Thermal correlation of the spin-½ transverse-field Ising ferromagnet on the triangular tube at T = 5

The infinite triangular tube has sites A, B and C in each cell (x). The bonds are A–A(1), A–B, A–C, B–B(1), B–C, C–C(1) and their translates, where a bare letter means cell 0. Each site has Pauli matrices X, Y, Z, and H is the sum of −XᵢXⱼ over bonds and −3 Zᵢ over sites. Bound ⟨X₁X₂⟩, where spin 1 is on A and spin 2 is on A(1), in any equilibrium state at temperature T = 5 that has all of H's symmetries.

Bounds are rounded outwards (lower ones down, upper ones up), unless marked "about". Gaps come from the printed numbers.

In equilibrium no local operator a can lower the free energy, which gives the energy–entropy balance ⟨a†[H,a]⟩/T ≥ ⟨a†a⟩ ln(⟨a†a⟩/⟨aa†⟩). The right side is convex, and so at least its tangent (1 + t)⟨a†a⟩ − c⟨aa†⟩ whenever c ≥ eᵗ.

Number the nearby sites 3 = A(−1), 4 = B, 5 = C, 6 = A(2), 7 = B(1), 8 = C(1). Then [H, X₁] = −6iY₁ and [H, Z₁] = 2iY₁X₂ + 2iY₁X₃ + 2iY₁X₄ + 2iY₁X₅, and so on. Symmetry, with complex conjugation, reduces the averages needed below to m₁ = ⟨X₁X₂⟩, m₂ = ⟨Z₁⟩, m₃ = ⟨Y₁Y₂⟩, m₄ = ⟨Z₁Z₂⟩, m₅ = ⟨X₁X₄⟩, m₆ = ⟨Z₁X₂X₃⟩, m₇ = ⟨Z₁X₂X₄⟩, m₈ = ⟨X₂X₃⟩ and m₉ = ⟨X₂X₄⟩. Each inequality is scaled to whole numbers.

For a lower bound:
a = Z₂ − X₁X₂ − iX₁Y₂ + Z₁ has ⟨a†a⟩ = 4 − 2m₁ − 2m₂ + 2m₃ + 2m₄, ⟨aa†⟩ = 4 + 2m₁ + 2m₂ − 2m₃ + 2m₄ and ⟨a†[H,a]⟩ = −16 + 24m₁ + 28m₂ − 16m₃ − 16m₄ + 12m₅ + 4m₆ + 8m₇ − 4m₈ − 8m₉, and with t = 0, c = 1 gives −4 + 11m₁ + 12m₂ − 9m₃ − 4m₄ + 3m₅ + m₆ + 2m₇ − m₈ − 2m₉ ≥ 0.
a = Z₂ − X₁X₂ − Y₁Y₂ + Z₁ has ⟨a†a⟩ = 4, ⟨aa†⟩ = 4 and ⟨a†[H,a]⟩ = 12m₁ − 4m₃ + 16m₅ + 8m₆ + 16m₇, and with t = 0, c = 1 gives 3m₁ − m₃ + 4m₅ + 2m₆ + 4m₇ ≥ 0.
a = Z₂ − iX₁Y₂ + iY₁X₂ − Z₁ has ⟨a†a⟩ = 4 − 4m₁ − 4m₃ − 4m₄, ⟨aa†⟩ = 4 + 4m₁ + 4m₃ − 4m₄ and ⟨a†[H,a]⟩ = −8 + 16m₁ + 8m₃ + 8m₄ + 16m₅ − 8m₈ − 16m₉, and with t = 1/2, c = 5/3 gives −7 + 119m₁ + 107m₃ + 7m₄ + 24m₅ − 12m₈ − 24m₉ ≥ 0.
The positive operator (1 + X₂X₄)(1 − X₁X₄) gives 1 − m₁ − m₅ + m₉ ≥ 0.
Stationarity, ⟨[H, X₁Y₂]⟩ = 0, gives 3m₁ − m₂ − 3m₃ − m₆ − 2m₇ = 0.
Added with weights 6, 35, 3, 84, 76, these make 39 + 672m₁ − 4m₂ + 4m₃ − 3m₄ + 146m₅ − 42m₈ ≥ 0. As no m exceeds 1 in size, m₁ ≥ −17/48, about −0.354.

For an upper bound:
a = X₂ − iY₂ − X₁Z₂ has ⟨a†a⟩ = 3 + 2m₁ + 2m₂, ⟨aa†⟩ = 3 − 2m₁ − 2m₂ and ⟨a†[H,a]⟩ = 16 + 14m₁ + 20m₂ + 6m₃ + 8m₅ + 2m₆ + 4m₇ + 4m₈ + 8m₉, and with t = 2, c = 15/2 gives 167 − 182m₁ − 170m₂ + 12m₃ + 16m₅ + 4m₆ + 8m₇ + 8m₈ + 16m₉ ≥ 0.
a = Z₂ + iX₁Y₂ − iY₁X₂ − Z₁ has ⟨a†a⟩ = 4 + 4m₁ + 4m₃ − 4m₄, ⟨aa†⟩ = 4 − 4m₁ − 4m₃ − 4m₄ and ⟨a†[H,a]⟩ = 8 + 16m₁ + 8m₃ − 8m₄ + 16m₅ + 8m₈ + 16m₉, and with t = 2, c = 15/2 gives 49 − 97m₁ − 101m₃ − 49m₄ + 8m₅ + 4m₈ + 8m₉ ≥ 0.
a = Z₂ + iX₁Y₂ + iY₁X₂ + Z₁ has ⟨a†a⟩ = 4 + 4m₁ − 4m₃ + 4m₄, ⟨aa†⟩ = 4 − 4m₁ + 4m₃ + 4m₄ and ⟨a†[H,a]⟩ = 8 + 16m₁ + 48m₂ − 8m₃ + 8m₄ + 16m₅ + 8m₈ + 16m₉, and with t = 2, c = 15/2 gives 49 − 97m₁ + 24m₂ + 101m₃ + 49m₄ + 8m₅ + 4m₈ + 8m₉ ≥ 0.
Added with weights 1, 7, 7, these make 853 − 1540m₁ − 2m₂ + 12m₃ + 128m₅ + 4m₆ + 8m₇ + 64m₈ + 128m₉ ≥ 0. As no m exceeds 1 in size, m₁ ≤ 109/140, about 0.779.

Imposing this for every a on k connected sites, at 12 equally spaced t up to ±1.375, with stationarity and positive density matrices on k + 1 sites, is a semidefinite program. Gaps are relative to a 14-site cluster's uncertified 0.18.
k | shapes of k sites | unknown averages | m₁ ≥ | m₁ ≤ | gap | time
1 | 1 | 7 | −0.845 | 0.965 | 1006% | 0.09 s
2 | 2 | 28 | −0.001 | 0.450 | 251% | 0.3 s
3 | 3 | 173 | 0.080 | 0.362 | 157% | 4 s

At k = 3, the range is [−0.760, 0.779] without the balance inequalities, [0.059, 0.598] with only the negative t, [0.064, 0.364] with only the positive t, and [0.077, 0.379] with four t up to ±1.125. Leaving out stationarity gives [0.042, 0.407]. At other temperatures, with the t spaced to suit, it is [0.041, 0.060] at T = 20, [0.064, 0.148] at T = 10, [0.085, 0.530] at T = 5/2 and [0.090, 0.531] at T = 5/4.